Random springs in a harmonic chain: the zero-point energy

Atoms of mass 1 on the infinite chain have one displacement x each. A site has 2 neighbours. A bond costs ½K(x_i − x_j)², with K = 1. Independently, with probability 2/3, each bond has its stiffness multiplied by 1/4.
Bound the quantum ground-state energy per atom, e, with ħ = 1.

Bounds and ranges, including those in percent, are rounded outwards (lower ends down, upper ends up). Gaps and other percentages come from the printed bounds.

Let ξ = 1 or 1/4 be the factor on a bond's stiffness, so that ξ_k = ⟨ξᵏ⟩ = 1/2, 3/8, 11/32, 43/128, 171/512. With D the force-constant matrix in mass-weighted coordinates, e = ½ tr √D per atom. This is 0.63658 to 0.63664 if every ξ = 1, and 0.31829 to 0.31832 if every ξ = 1/4. It is jointly concave in the ξ's and, as a trace norm, jointly convex in their square roots. By Jensen's inequality, the uniform crystal with ξ = 1/2 gives e ≤ 0.4502, and that with ξ = 4/9 = ⟨√ξ⟩² gives e ≥ 0.4243. The latter is also the energy of two pure domains, up to rounding.

At most μ₀ = 1 mode per atom can have ω > 0. The moments μ_k = tr Dᵏ per atom are sums over closed walks on the springs. Staying on one has the weight K(1/m_i + 1/m_j), and stepping to another at the same atom ±K/m. Using one bond j times brings a factor ξ_j:
μ₁ = 2ξ₁ = 1
μ₂ = 4ξ₂ + 2ξ₁² = 2
μ₃ = 8ξ₃ + 12ξ₁ξ₂ = 5
μ₄ = 16ξ₄ + 32ξ₁ξ₃ + 18ξ₂² + 4ξ₁²ξ₂ = 441/32
μ₅ = 32ξ₅ + 80ξ₁ξ₄ + 100ξ₂ξ₃ + 20ξ₁²ξ₃ + 20ξ₁ξ₂² = 2569/64

Now 2e sums ω over the modes, and μ_k sums ω²ᵏ. By Hölder's inequality, e ≤ ½√(μ₀μ₁) ≤ 0.5000 and e ≥ ½√(μ₁³/μ₂) ≥ 0.3535. Polynomials that are nonnegative for ω ≥ 0 and have no odd power beyond ω, summed over the modes, do better:
(ω − 0.5)²(ω − 1.5)²(ω² + 4ω + 4.75) = ω⁶ − 5.75ω⁴ + 14.6875ω² − 12ω + 2.671875 ≥ 0, so 24e ≤ 2.671875μ₀ + 14.6875μ₁ − 5.75μ₂ + μ₃, or e ≤ 0.4525.
ω(ω − 1)²(ω − 1.5)²(124ω³ + 620ω² + 1111ω + 750) = 124ω⁸ − 842ω⁶ + 2155.75ω⁴ − 3125.25ω² + 1687.5ω ≥ 0, so 3375e ≥ 3125.25μ₁ − 2155.75μ₂ + 842μ₃ − 124μ₄, or e ≥ 0.3895.

Such polynomials with n double roots need the moments up to μ_2n, and the best roots are Gauss nodes. The moments are exact, from an expansion in the fluctuations of ξ with the listed number of terms.
n | μ_2n/μ_(2n−1) | terms | e ≥ | e ≤ | gap/upper bound | seconds from n − 1 to n
2 | 2.76 | 24 | 0.399 | 0.448 | 11% | 0.001
3 | 3.03 | 64 | 0.4129 | 0.4382 | 5.8% | 0.001
4 | 3.19 | 156 | 0.4180 | 0.4332 | 3.5% | 0.001
5 | 3.31 | 356 | 0.4213 | 0.4316 | 2.4% | 0.002
6 | 3.39 | 784 | 0.4231 | 0.4303 | 1.7% | 0.003
8 | 3.49 | 3536 | 0.4249 | 0.4292 | 1.0% | 0.007
10 | 3.55 | 15104 | 0.42575 | 0.42863 | 0.67% | 0.03
12 | 3.60 | 62656 | 0.42632 | 0.42833 | 0.47% | 0.1
14 | 3.64 | 255744 | 0.42664 | 0.42816 | 0.36% | 0.8
16 | 3.67 | 1034496 | 0.42687 | 0.42803 | 0.27% | 4
In all, 0.42687 ≤ e ≤ 0.42803.

The random mixture lies 0.5% to 0.9% above two pure domains. At other probabilities, with n = 15:
probability | μ₁ | μ₂ | e ≥ | e ≤ | excess over domains
0.1 | 1.85 | 5.33625 | 0.60563 | 0.60659 | 0.1% to 0.4%
0.25 | 1.625 | 4.3828125 | 0.55928 | 0.56037 | 0.3% to 0.7%
0.5 | 1.25 | 2.90625 | 0.48039 | 0.48164 | 0.6% to 0.9%
0.75 | 0.875 | 1.5703125 | 0.39969 | 0.40103 | 0.4% to 0.8%
0.9 | 0.65 | 0.83625 | 0.35054 | 0.35185 | 0.1% to 0.5%